Closed-walk bounds for the Γ-matrix Kitaev model on a four-coordinated tetragonal net, K = (3, 2, 3)

Spins 3/2, each with five anticommuting Hermitian matrices Γ that square to 1, sit on an infinite four-coordinated tetragonal net. Its 3D cell has eight sites (A1 to A8), and A4(1,0,0) is A4 shifted by (1,0,0) cells. Each cell's 16 bonds form three symmetry classes:
class 1, K₁ = 3: A1–A3, A2–A4, A5–A8, A6–A7 (making dimers)
class 2, K₂ = 2: A1–A6, A2–A8, A3–A7, A4–A5 (making dimers)
class 3, K₃ = 3: A1–A2, A1–A4(1,0,0), A2–A3(0,−1,0), A3–A4(1,1,0), A5–A6(0,−1,−1), A5–A7(0,0,−1), A6–A8(1,1,1), A7–A8(1,0,1) (making squares)
A site uses a different Γ for each of its bonds in H = Σ K ΓᵢΓⱼ. Bound the ground-state energy per site, e, without assuming a flux sector.

Bounds are rounded outwards (lower ones down, upper ones up). Gaps come from the printed bounds.

Kitaev's mapping turns H into free Majorana fermions with conserved bond signs uᵢⱼ = −uⱼᵢ = ±1. For the best signs, e = −⟨|ε|⟩/2, averaged over the eigenvalues ε of Mᵢⱼ = iKuᵢⱼ. Row sums show |ε| ≤ 11. The moments μₙ = ⟨εⁿ⟩ count closed walks, and odd loops cancel against their reverses. Let w₁, w₂ be the mean product of iu around these loops, from −1 (π flux) to 1:
w₁: A1–A2–A3(0,−1,0)–A4(1,0,0), two squares a cell
w₂: A1–A3–A7–A6, two squares a cell
With ΣK² = 31 at A1,
  μ₂ = 31
  μ₄ = 1663 + 162w₁ + 72w₂
  μ₆ = 105283 + 21384w₁ + 10584w₂
  μ₈ = 7260961 + 2221344w₁ + 1182384w₂ + 329508v
where −1 ≤ v ≤ 1 averages the 46 further loops a cell that 8 steps can trace.

Cauchy–Schwarz gives e ≥ −√μ₂/2 ≥ −2.7839. An even polynomial that touches t = |ε| from above at 3 and 15/2 uses more:
  1075275 + 179091t² − 2448t⁴ + 16t⁶ − 833490t = (t − 3)²(2t − 15)²(531 + 84t + 4t²) ≥ 0.
Averaging gives 833490⟨|ε|⟩ ≤ 4240600 − 54432w₁ − 6912w₂, which is at most 4301944, at w₁ = −1 and w₂ = −1. So e ≥ −1075486/416745 > −2.5807.

For a trial sector, take u = 1 along each bond as listed, but −1 on A1–A3, A5–A7(0,0,−1), A7–A8(1,0,1) and A1(0,0,1)–A6(0,0,1), repeated by (1,0,0), (0,1,1) and (0,1,−1). Then w₁ = −1 and w₂ = −1, and this sector has μ₄ = 1429 and μ₆ = 73315. Hölder's inequality gives e ≤ −√(μ₂³/μ₄)/2 ≤ −2.2829, and polynomials under |ε| of degree 8, 12 and 32 give −2.4782, −2.5227 and −2.5513. An uncertified band sum is −2.5533.

Any even polynomial above |ε| on [0, 11] bounds e from below once every loop is given its worst flux. A linear program picks one of each degree, and Sturm's theorem checks it. The last two columns describe the uncertified optimum, and like the gap they use the loop relations.
degree | loop types | e ≥ | with loop relations | relative gap to −2.5513 | touches at t | w₁, w₂
2 | 0 | −2.7839 | −2.7839 | 9.1% | 5.6 | –
4 | 2 | −2.7014 | −2.7014 | 5.9% | 5.1, 11.0 | −1, −1
6 | 2 | −2.5789 | −2.5789 | 1.1% | 3.1, 7.3 | −1, −0.95
8 | 9 | −2.5789 | −2.5742 | 0.90% | 3.0, 7.2, 11.0 | −1, −1
10 | 21 | −2.5716 | −2.5637 | 0.49% | 2.7, 6.1, 7.6 | −0.99, −0.99
12 | 82 | −2.5716 | −2.5617 | 0.41% | 2.5, 5.3, 7.4, 11.0 | −1, −1
14 | 425 | −2.5716 | −2.5587 | 0.29% | 2.3, 4.7, 7.3, 8.6 | −0.99, −0.99
The 13884 loop relations at degree 14 are among the linear inequalities that follow when two loops' signs fix that of a third.

The best lower bound is the table's entry for degree 14 with loop relations, from a separate polynomial that isn't printed. So −2.5587 ≤ e ≤ −2.5513. At degree 14 with the loop relations, w₁ ≥ −0.84 would force e ≥ −2.5510, so over 92% of those squares have π flux; and w₂ ≥ −0.32 would force e ≥ −2.5512, so over 66% of those squares have π flux.